Cutting an acyclic C₁₃H₁₅ radical into fragments: lower bounds in the Hubbard model

The molecule is C₁₃H₁₅, with the SMILES [CH2]C(C=CC=C)=CC(=C)C=CC=C. Its 13 carbons, numbered in that order, have one π orbital each, and the 12 bonds are 1–2–3–4–5–6, 7–8–9, 10–11–12–13, 2–7 and 8–10. The Hamiltonian is H = −t Σ hᵢⱼ + U Σ nᵢ↑nᵢ↓, where hᵢⱼ = Σσ (c†ᵢσ cⱼσ + h.c.) hops along a bond. Here t = 1 and U = 12, so energies are in units of t.

We bound E₀, the lowest energy of this finite lattice model with 13 π electrons, using interacting pieces of at most five atoms.

Bounds are rounded outwards (lower ones down, upper ones up). Gaps and percentages come from the printed numbers.

From above, the best determinant found gives −1.984 and a matrix-product state of bond dimension 200 gives E₀ ≤ −2.726, with a hopping energy of −5.32. For a lower bound, put xᵢ = nᵢ − 1 and qᵢ = xᵢ²/2. Since Σxᵢ = 0, the on-site terms equal 12Σqᵢ. If H is cut into pieces, E₀ is at least the sum of their lowest eigenvalues, each taken over all electron numbers N and spins S (Anderson's bound).

Start with the stars (an atom and its neighbours). A piece that lies inside a larger one is dropped. Each term is shared equally among those of the nine pieces that contain it. Like pieces share a row.

piece | how many | N, S | energy ≥
−h₁₂ − (1/2)(h₂₃ + h₂₇) + 12q₁ + 4(q₂ + q₃ + q₇) | 2 | 4, 1 | −0.64854
−(1/2)(h₂₃ + h₃₄) + 4(q₂ + q₃ + q₄) | 3 | 3, 1/2 | −0.35386
−(1/2)(h₃₄ + h₄₅) + 4(q₃ + q₄) + 6q₅ | 2 | 3, 1/2 | −0.32244
−(1/2)h₄₅ − h₅₆ + 4q₄ + 6q₅ + 12q₆ | 2 | 3, 1/2 | −0.49105

So E₀ ≥ −2×0.64854 − 3×0.35386 − 2×0.32244 − 2×0.49105 = −3.98564. The pieces' ground states disagree: ⟨h₂₃⟩ is 0.46 in {1, 2, 3, 7} but 0.67 in {2, 3, 4} (the symmetry-averaged trial state has 0.32), and ⟨q₂⟩ is 0.020 in {2, 3, 4} but 0.047 in {1, 2, 3, 7} (the trial state has 0.024). Moving a little of a term to the piece where it contributes the higher energy raises the sum.

The next table tunes the shares, then adds a free-electron piece that spans the whole graph (its minimum is −Σ|one-electron levels|), and then lets overlapping pieces trade terms Sᵢ·Sⱼ, xᵢxⱼ and longer hops that cancel in the sum.

pieces | how many | atoms in each | equal | tuned | free piece | trades | gap/hopping energy | seconds
bonds | 12 | 2 | −7.022 | −6.794 | −6.794 | −6.794 | 76% | 1.2
stars | 9 | 3–4 | −3.986 | −3.058 | −3.058 | −3.011 | 5.4% | 2.8
connected triples | 13 | 3 | −4.257 | −3.446 | −3.446 | −3.366 | 12% | 4.3
connected sets of four | 14 | 4 | −4.077 | −2.965 | −2.965 | −2.879 | 2.9% | 8.6
bonds with all their neighbours | 8 | 4–5 | −3.763 | −2.861 | −2.861 | −2.828 | 1.9% | 5.0

For the bonds with all their neighbours, the three steps remove 87%, 0% and 3% of the equal shares' gap.

Here is a whole certificate on the bonds with all their neighbours, with the shares from the column “trades” rounded. One piece is left with no terms. Copies are images under the symmetry (1↔9, 2↔8, 3↔10, 4↔11, 5↔12, 6↔13). A piece's slack is its mean in the symmetry-averaged trial state less its bound.

piece | copies | N, S | energy ≥ | slack
−0.49h₁₂ − 0.45h₂₃ − 0.29h₂₇ − 0.17h₃₄ + 5.88q₁ + 5.59q₂ + 6.56q₃ + 0.17q₄ − 0.01q₇ − 0.18x₁x₂ + 0.88x₁x₃ − 1.04x₁x₇ + 0.71x₂x₃ + 0.02x₂x₄ − 0.61x₂x₇ + 1.38x₃x₄ + 0.35x₃x₇ + 0.05S₁·S₂ − 0.04S₁·S₃ + 0.14S₁·S₇ + 0.15S₂·S₃ + 0.17S₂·S₄ + 0.11S₂·S₇ + 0.12S₃·S₄ − 0.03S₃·S₇ | 2 | 4, 0 or 6, 0 | −0.445 | 0.018
−0.51h₁₂ − 0.3h₂₃ − 0.4h₂₇ − 0.31h₇₈ + 6.12q₁ + 6.41q₂ + 0.17q₃ + 6.01q₇ + 0.02q₈ + 0.18x₁x₂ − 0.88x₁x₃ + 1.04x₁x₇ − 0.35(x₂x₃ + x₃x₇) + 1.37x₂x₇ − 0.76x₇x₈ − 0.05S₁·S₂ + 0.04S₁·S₃ − 0.14S₁·S₇ − 0.01S₂·S₇ + 0.03S₃·S₇ − 0.1S₇·S₈ | 2 | 5, 1/2 | −0.289 | 0.017
−0.25h₂₃ − 0.17h₃₄ − 0.02q₂ + 5.17q₃ + 2.73q₄ + 0.07q₅ − 0.36x₂x₃ − 0.02x₂x₄ + 2x₃x₄ + 1.36x₃x₅ + 1.47x₄x₅ − 0.15S₂·S₃ − 0.17S₂·S₄ + 0.06S₃·S₄ − 0.11S₃·S₅ + 0.05S₄·S₅ | 2 | 4, 0 | −0.165 | 0.019
−0.66h₃₄ − (h₄₅ + h₅₆) + 0.1q₃ + 9.1q₄ + 11.93q₅ + 12q₆ − 3.38x₃x₄ − 1.36x₃x₅ − 1.47x₄x₅ − 0.18S₃·S₄ + 0.11S₃·S₅ − 0.05S₄·S₅ | 2 | 4, 1 | −0.528 | 0.011

So E₀ ≥ −2×0.445 − 2×0.289 − 2×0.165 − 2×0.528 = −2.854. The slacks of all copies add up to 0.130, which is this certificate's gap up to rounding, and 29% of that lies in the piece on {2, 3, 4, 5} and its image. The best entry in the table of all the cuts gives −2.828 ≤ E₀ ≤ −2.726.